Width of the third band of the optical superlattice 2.5 cos 2x + 1.5 cos 4x − 3 cos 6x

An atom on the infinite line has H = −d²/dx² + V with V = 2.5 cos 2x + 1.5 cos 4x − 3 cos 6x, of period π, in recoil units. Bound the width of band 3, counting the lowest as 1.

Bounds are rounded outwards (lower ones down, upper ones up). Percentages, and bounds on the width for this V, come from the printed numbers.

V is even, so by Floquet theory gap n lies between the levels aₙ and bₙ that grow out of cos nx and sin nx. Band 3 runs from max(a₂, b₂) to min(a₃, b₃), and bounding all four as below shows that these are a₂ and a₃. Subdividing the period proves V ≥ v = −5.01, against −7 from the amplitudes alone.

a₂ is the second level among 1, cos 2x, cos 4x, …, where
V × 1 = 2.5 cos 2x + 1.5 cos 4x − 3 cos 6x
V cos 2x = 1.25 + 0.75 cos 2x − 0.25 cos 4x + 0.75 cos 6x − 1.5 cos 8x
V cos 4x = 0.75 − 0.25 cos 2x + 1.25 cos 6x + 0.75 cos 8x − 1.5 cos 10x
Twice the mean of f(H − E)g, for f and g up to cos 4x, is the matrix

  [−2E, 2.5, 1.5]
  [2.5, 4.75 − E, −0.25]
  [1.5, −0.25, 16 − E]

At E = 5.335 its pivots in Gaussian elimination (exact in sign) are −10.7, 0.000754 and −2.77. As two are negative, min–max gives a₂ < 5.335. On the omitted waves H − E ≥ q² + v − E, where q ≥ 6 is the wave number. So the Schur complement is at least the matrix minus Σ uuᵀ/(q² + v − E), with u each wave's column of couplings. For the lower bound take E = 5.296:

omitted | u | denominator
cos 6x | (−3, 0.75, 1.25) | 36 − 5.01 − 5.296 = 25.694
cos 8x | (0, −1.5, 0.75) | 64 − 5.01 − 5.296 = 53.694
cos 10x | (0, 0, −1.5) | 100 − 5.01 − 5.296 = 89.694

The entries that change are
(1, 1): −10.592 − 9/25.694 ≈ −10.942276
(1, 2): 2.5 + 2.25/25.694 ≈ 2.587569
(1, 3): 1.5 + 3.75/25.694 ≈ 1.645948
(2, 2): −0.546 − 0.5625/25.694 − 2.25/53.694 ≈ −0.609796
(2, 3): −0.25 − 0.9375/25.694 + 1.125/53.694 ≈ −0.265535
(3, 3): 10.704 − 1.5625/25.694 − 0.5625/53.694 − 2.25/89.694 ≈ 10.607627

The pivots become −10.9, 0.00210 and 3.56. As only one is negative, a₂ ≥ 5.296.

a₃ is the second level among cos x, cos 3x, cos 5x, …, where
V cos x = 1.25 cos x + 2 cos 3x − 0.75 cos 5x − 1.5 cos 7x
V cos 3x = 2 cos x − 1.5 cos 3x + 1.25 cos 5x + 0.75 cos 7x − 1.5 cos 9x
V cos 5x = −0.75 cos x + 1.25 cos 3x + 1.25 cos 7x + 0.75 cos 9x − 1.5 cos 11x
Up to cos 5x the matrix is

  [2.25 − E, 2, −0.75]
  [2, 7.5 − E, 1.25]
  [−0.75, 1.25, 25 − E]

At E = 8.123 its pivots are −5.87, 0.0581 and −0.0583. As two are negative, a₃ < 8.123. For the lower bound take E = 8.09:

omitted | u | denominator
cos 7x | (−1.5, 0.75, 1.25) | 49 − 5.01 − 8.09 = 35.9
cos 9x | (0, −1.5, 0.75) | 81 − 5.01 − 8.09 = 67.9
cos 11x | (0, 0, −1.5) | 121 − 5.01 − 8.09 = 107.9

The entries that change are
(1, 1): −5.84 − 2.25/35.9 ≈ −5.90267
(1, 2): 2 + 1.125/35.9 ≈ 2.03134
(1, 3): −0.75 + 1.875/35.9 ≈ −0.69777
(2, 2): −0.59 − 0.5625/35.9 − 2.25/67.9 ≈ −0.63881
(2, 3): 1.25 − 0.9375/35.9 + 1.125/67.9 ≈ 1.24045
(3, 3): 16.91 − 1.5625/35.9 − 0.5625/67.9 − 2.25/107.9 ≈ 16.83734

The pivots become −5.90, 0.0603 and 0.313. As only one is negative, a₃ ≥ 8.09.

So 2.755 ≤ a₃ − a₂ ≤ 2.827. With other numbers of waves in each sector:

waves | a₂ | a₃ | uncertainty/width | time
2 | [5.296, 5.336] | [8.07, 8.18] | 5.4% | 2 ms
3 | [5.296, 5.335] | [8.090, 8.123] | 2.6% | 2 ms
4 | [5.296, 5.335] | [8.090, 8.123] | 2.6% | 2 ms
5 | [5.299760, 5.299794] | [8.09296, 8.09308] | 0.0055% | 7 ms
6 | [5.299761, 5.299773] | [8.0929698, 8.0929769] | 0.00068% | 2 ms

The width therefore lies in [2.7931968, 2.7932159], about 56% of the free value 9 − 4. Against a₃ ≈ 8.09297, the upper bound from three waves, 8.12283, is 0.02986 too high and the lower one, 8.09098, is 0.00199 too low. Using the smallest denominator throughout would leave it 0.02986 too low. Aronszajn's projection of V − v on the same waves leaves it 0.00127 too low.

A band's Wannier function is centred on x = 0 if its two edges have the same parity, and on π/2 otherwise (Kohn, Zak). Certified with up to 24 waves, and rounded outwards:

band | bottom | top | centre
1 | a₀ ≥ −0.81 | b₁ ≤ −0.51 | π/2
2 | a₁ ≥ 1.46 | b₂ ≤ 2.64 | π/2
3 | a₂ ≥ 5.29 | a₃ ≤ 8.10 | 0
4 | b₃ ≥ 10.35 | a₄ ≤ 15.98 | π/2
5 | b₄ ≥ 16.44 | a₅ ≤ 25.00 | π/2

Changing one amplitude:

amplitude of cos 6x | width of band 3
3 | [2.88, 2.89]
0 | [3.79, 3.80]
−1.5 | [3.49, 3.50]
−3 | [2.79, 2.80]
−6 | [1.71, 1.72]
−9 | [1.00, 1.01]